Confining the equilibrium size of ¹A₁ in two electrons on four charges 1/3 (triangle with a long tail)

Two electrons move in the continuum around fixed point charges: X(1), X(2) and X(3) form an equilateral triangle of side R, and X(4) is a distance 2R beyond X(3), on the line from the triangle's centre. In atomic units Ĥ = h₁ + h₂ + 1/r₁₂ + C/R, with h = −∇²/2 − (1/3)/r_X(1) − (1/3)/r_X(2) − (1/3)/r_X(3) − (1/3)/r_X(4). Here C/R is the centres' exact repulsion, so C is 3·(1/9)/1 + (1/9)/2 + 2·(1/9)/2.909 ≈ 0.465. The point group is C2v, with X(1) at (0, 0.50, −0.93)R, X(2) at (0, −0.50, −0.93)R, X(3) at (0, 0, −0.07)R and X(4) at (0, 0, 1.93)R. E(R) is the lowest level in ¹A₁ (totally symmetric). Where is its minimum, with the shape held fixed?

Bounds are rounded outwards (lower ones down, upper ones up), C is rounded down in the bound for small R, and each chord's constant term comes from its rounded slope. Gaps and percentages come from the printed numbers, and the gaps are rounded up.

At each size, h is replaced by certified lower bounds on its levels, and 1/r₁₂ by the smaller (Q r₁₂ Q)⁻¹ on a set Q of orbital pairs. That is Bazley's lower bound on E, and it also gives a ρ below the next level. A normalized ψ of K correlated Gaussians gives the upper bound λ, with residual r = (Ĥ − λ)ψ. For a shift c that makes Ĥ + c positive, (Ĥ − E)(Ĥ − ρ)/(Ĥ + c) ≥ 0. This weighted form of Temple's inequality puts E within the gap μ(ρ + c)/(ρ − λ) of λ, for a certified μ ≥ ⟨r|(Ĥ + c)⁻¹|r⟩, rounded up far enough to cover the rounding of λ. An uncertified scan with a small basis locates the well and guides the choice of sizes. At R = 1.78, where ρ = −0.210 and c = 1.039:

K | λ | weighted gap
8 | −0.2637 | 0.00686·0.829/0.0537 ≤ 0.1060
16 | −0.2660 | 0.00159·0.829/0.0560 ≤ 0.0236
32 | −0.26660 | 0.000272·0.829/0.05660 ≤ 0.00399
64 | −0.266704 | 3.75×10⁻⁵·0.829/0.056704 ≤ 0.000549
128 | −0.2667169 | 4.36×10⁻⁶·0.829/0.0567169 ≤ 0.0000638
256 | −0.26671821 | 4.81×10⁻⁷·0.829/0.05671821 ≤ 0.00000704

The well's lowest upper bound is U = −0.26671821, at R = 1.78. Other sizes, each with its own c, can do with fewer Gaussians where they lie well above that:

R | Bazley | ρ | K | λ | weighted gap | best lower bound L | seconds
0.5 | 0.0590 | 0.188 | 8 | 0.0719 | 0.00545·1.748/0.1161 ≤ 0.0821 | 0.0590 | 15
1.1 | −0.2411 | −0.153 | 32 | −0.23460 | 0.000226·1.235/0.08160 ≤ 0.00343 | −0.23803 | 14
1.57 | −0.2705 | −0.202 | 128 | −0.2648959 | 3.97×10⁻⁶·1.052/0.0628959 ≤ 0.0000665 | −0.2649624 | 25
1.72 | −0.2713 | −0.209 | 256 | −0.26658292 | 5.38×10⁻⁷·0.841/0.05758292 ≤ 0.00000786 | −0.26659078 | 68
1.762 | −0.2708 | −0.210 | 256 | −0.26670476 | 5.13×10⁻⁷·0.826/0.05670476 ≤ 0.00000748 | −0.26671224 | 69
1.78 | −0.2707 | −0.210 | 256 | −0.26671821 | 4.81×10⁻⁷·0.829/0.05671821 ≤ 0.00000704 | −0.26672525 | 84
1.802 | −0.2707 | −0.211 | 256 | −0.26670520 | 5.82×10⁻⁷·0.831/0.05570520 ≤ 0.00000869 | −0.26671389 | 63
1.84 | −0.2704 | −0.213 | 256 | −0.26661162 | 5.08×10⁻⁷·0.815/0.05361162 ≤ 0.00000773 | −0.26661935 | 81
2 | −0.2689 | −0.216 | 128 | −0.2653939 | 4.83×10⁻⁶·0.772/0.0493939 ≤ 0.0000755 | −0.2654694 | 26
2.7 | −0.2546 | −0.242 | 128 | −0.252259 | 5.16×10⁻⁶·0.626/0.010259 ≤ 0.000315 | −0.252574 | 49
5.5 | −0.2001 | −0.197 | 8 | −0.1973 | 0.00342·0.369/0.0003 ≤ 4.2066 | −0.2001 | 39
12 | −0.1509 | −0.148 | 8 | −0.1493 | 0.00222·0.344/0.0013 ≤ 0.5875 | −0.1509 | 31

Scaling lengths by R turns R²Ĥ into a kinetic energy plus R times a fixed potential, so R²E is concave and lies above its chords. Between sizes a and b, R²(E − U) is therefore at least its own chord less |U|(R − a)(b − R). Give each size with L > U the reach w = R√((L − U)/|U|), rounded down. By Cauchy–Schwarz, E stays above U between two sizes whose reaches add up to more than the step between them:

R | L − U | w | w + next w, against the step
0.5 | 0.32571821 | 0.552 | 0.912 > 0.6
1.1 | 0.02868821 | 0.36 | 0.487 > 0.47
1.57 | 0.00175581 | 0.127 | 0.1645 > 0.15
1.72 | 0.00012743 | 0.0375 | 0.04583 > 0.042
1.762 | 0.00000597 | 0.00833 | —
1.78 | −0.00000704 | no reach | —
1.802 | 0.00000432 | 0.00725 | 0.04265 > 0.038
1.84 | 0.00009886 | 0.0354 | 0.1714 > 0.16
2 | 0.00124881 | 0.136 | 0.757 > 0.7
2.7 | 0.01414421 | 0.621 | 3.361 > 2.8
5.5 | 0.06661821 | 2.74 | 10.64 > 6.5
12 | 0.11581821 | 7.9 | —

For small R, uniting the centres and dropping the electrons' repulsion (1s², charge 4/3) gives E ≥ −16/9 + 0.4652/R, which is at least −0.23 up to R = 0.3. Its reach there is 0.111, and 0.663 > 0.2 joins it to R = 0.5. For large R, the lowest level of h is above −0.1331 at R = 12 and never falls on stretching (Lieb and Simon), so from there on E ≥ −0.2662 > U. Over all R, then, E is lowest between R = 1.762 and 1.802 (±1.1%). The chords there, rounded down to R²E ≥ 0.84054067 − 0.94698481R and 0.85255265 − 0.95373311R, keep E above −0.2667272 and −0.2667305, so that minimum is in [−0.2667305, −0.26671821]. The minimum is between 0.15560709 and 0.1556194 below separated centres with one 1s electron on a charge 1/3 and one 1s electron on another charge 1/3 (−1/18 − 1/18 = −1/9), a depth known to ±0.0040%. Other ways of breaking up, or of changing shape, may lie lower. Bazley's bounds alone first exceed U at R = 1.1 and 2.7, going outwards.